³⁸Ar in the s1/2–d3/2–f7/2 shell model with a Gaussian force, spin 2

³⁸Ar is modelled as four protons and six neutrons outside an inert ²⁸Si core, in the finite basis of the orbits 1s1/2, 0d3/2 and 0f7/2 at ε = 0, 1.3 and 3.6 MeV. They interact only through the force v exp(−r₁₂²/(0.8 b)²), for oscillator orbitals of length b, with v = −48, −32, 0 and 0 MeV in triplet-even, singlet-even, triplet-odd and singlet-odd states. Bound E, the lowest of the 21,385 levels with spin I = 2 and either parity.

Bounds are rounded outwards (lower ones down, upper ones up). Gaps come from the printed numbers, and each set of other percentages is rounded to sum to 100%, counting any unlisted rest.

Some diagonal elements of the interaction V, in MeV:
d3/2–d3/2, J = 0…3: −1.25, −1.37, −0.33, −1.87
d3/2–f7/2, J = 2…5: −2.58, −1.20, −0.76, −1.77 (T = 0) and −0.02, −0.23, −0.02, −0.98 (T = 1)
f7/2–f7/2, J = 0…7: −1.53, −1.30, −0.52, −0.82, −0.27, −0.81, −0.18, −1.86
Between J = 0 pairs in s1/2, d3/2, f7/2, V ≈ [−1.65, −0.49, −0.64; −0.49, −1.25, −1.21; −0.64, −1.21, −1.53].

Average over all determinants of protons (s1/2)² (d3/2)², neutrons (s1/2)² (d3/2)⁴. Pair counts times means of the unrounded V, isospin 0 then 1, are 3·(−2.470) + 3·(−1.646) for s1/2–s1/2, 6·(−1.562) + 18·(−0.347) for s1/2–d3/2 and 5·(−1.722) + 10·(−0.484) for d3/2–d3/2. With Σε = 7.8, this centroid, taken without regard to spin, is −33.62.

H is the sum over 45 pairs of V + (ε₁ + ε₂)/9, whose lowest eigenvalues, with their (J, T), are at least −3.194 (1⁺, 0), −2.682 (0⁺, 1), −2.327 (1⁺, 0) and −2.035 (2⁻, 0). So E ≥ 45·(−3.194) ≥ −143.73. By Yang's bound one pair state holds at most 10·20/(2·28) = 25/7 pairs, so filling the multiplets gives E ≥ (75/7)·(−3.194) + (75/7)·(−2.682) + (75/7)·(−2.327) + (90/7)·(−2.035) ≥ −114.06.

Minimizing ⟨H⟩ over two-body density matrices that obey necessary conditions gives a lower bound. Coupled to good angular momentum, the matrix has 47 entries, with ⟨I²⟩ = 6 (which fixes the spin only on average) and ⟨T²⟩ ≥ 2. D, Q and G require ⟨O†O⟩ ≥ 0 for O = aa, a†a† and a†a, and T1 and T2 require ⟨O†O + OO†⟩ ≥ 0 for a†a†a† and a†a†a, in blocks labelled by the rank, parity and isospin of O. Where a row's optimum clearly violates a block not yet imposed, one is named. The last row gives up isospin averaging, to fix exactly Z = 4 valence protons.
conditions | blocks, largest size | E ≥ | gap | violated eigenvalue | time
D | 18, 4 | −106.85 | 2078% | G(1⁺, 0): −8.0 | 30 ms
DQ | 36, 4 | −100.52 | 1895% | G(1⁺, 0): −4.2 | 50 ms
DG | 42, 5 | −38.59 | 111% | Q(1⁺, 0): −0.076 | 70 ms
DQG | 60, 5 | −38.52 | 109% | T2(3/2⁺, 1/2): −0.082 | 70 ms
+T1 | 93, 13 | −38.25 | 101% | T2(7/2⁺, 1/2): −0.061 | 0.2 s
+T2 | 132, 38 | −36.75 | 58% | – | 0.7 s
+sharp Z | 144, 76 | −35.98 | 35% | – | 8 s
From above, diagonalization in the better parity sector (112,767 states, 15 s) gives −34.75. So −35.98 ≤ E ≤ −34.75 MeV, with the lower bound from the +sharp Z row, whose own certificate isn't printed. Gaps to that upper bound are shares of 3.47 MeV, the depth of V's lowest eigenvalue.

In the trial state, the DQG certificate's squares make up its gap of 3.77 MeV (G 83%, D 16%, Q 1%). Of its 24 G blocks, these matter most. Listed, from unrounded values, are the lowest eigenvalue at the DQ optimum, the MeV lost if the block is dropped, its squares' value in the trial state, and the main transitions in its leading square.
block | eigenvalue | loss | value | transitions
(1⁺, 1) | −1.24 | 1.4 | 1.06 | 46% f7/2→f7/2, 19% d3/2→d3/2, 16% s1/2→s1/2
(1⁺, 0) | −4.20 | 1.3 | 0.63 | 38% d3/2→s1/2, 33% s1/2→s1/2, 26% f7/2→f7/2
(3⁻, 0) | −1.81 | 1.2 | 0.40 | 67% f7/2→s1/2, 22% f7/2→d3/2, 6% s1/2→f7/2
(3⁺, 0) | −2.84 | 0.83 | 0.16 | 98% f7/2→f7/2
(2⁻, 1) | −0.32 | 0.51 | 0.44 | 92% f7/2→d3/2, 8% d3/2→f7/2
(2⁻, 0) | −1.43 | 0.51 | 0.09 | 96% f7/2→d3/2, 4% d3/2→f7/2
(5⁻, 0) | −1.51 | 0.20 | 0.16 | 87% f7/2→d3/2, 13% d3/2→f7/2
(4⁻, 0) | −1.70 | 0.078 | 0.02 | 66% f7/2→s1/2, 33% f7/2→d3/2

The orbits' occupations (uncertified), and the number of pairs in the fullest J = 0 isotriplet:
optimum | s1/2 | d3/2 | f7/2 | pairs
DQ | 2.48 | 3.05 | 4.48 | 30.77
DQG | 3.61 | 5.10 | 1.29 | 2.98
+T1 | 3.65 | 4.93 | 1.43 | 3.11
+T2 | 3.80 | 5.23 | 0.98 | 2.95
diagonalization | 3.93 | 5.72 | 0.35 | 2.92

With ⟨H⟩ ≤ −34.75 added, the last rung proves that the lowest state has, on average, 3.20 to 4.00 nucleons in s1/2, 4.30 to 6.23 in d3/2 and 0.08 to 1.91 in f7/2.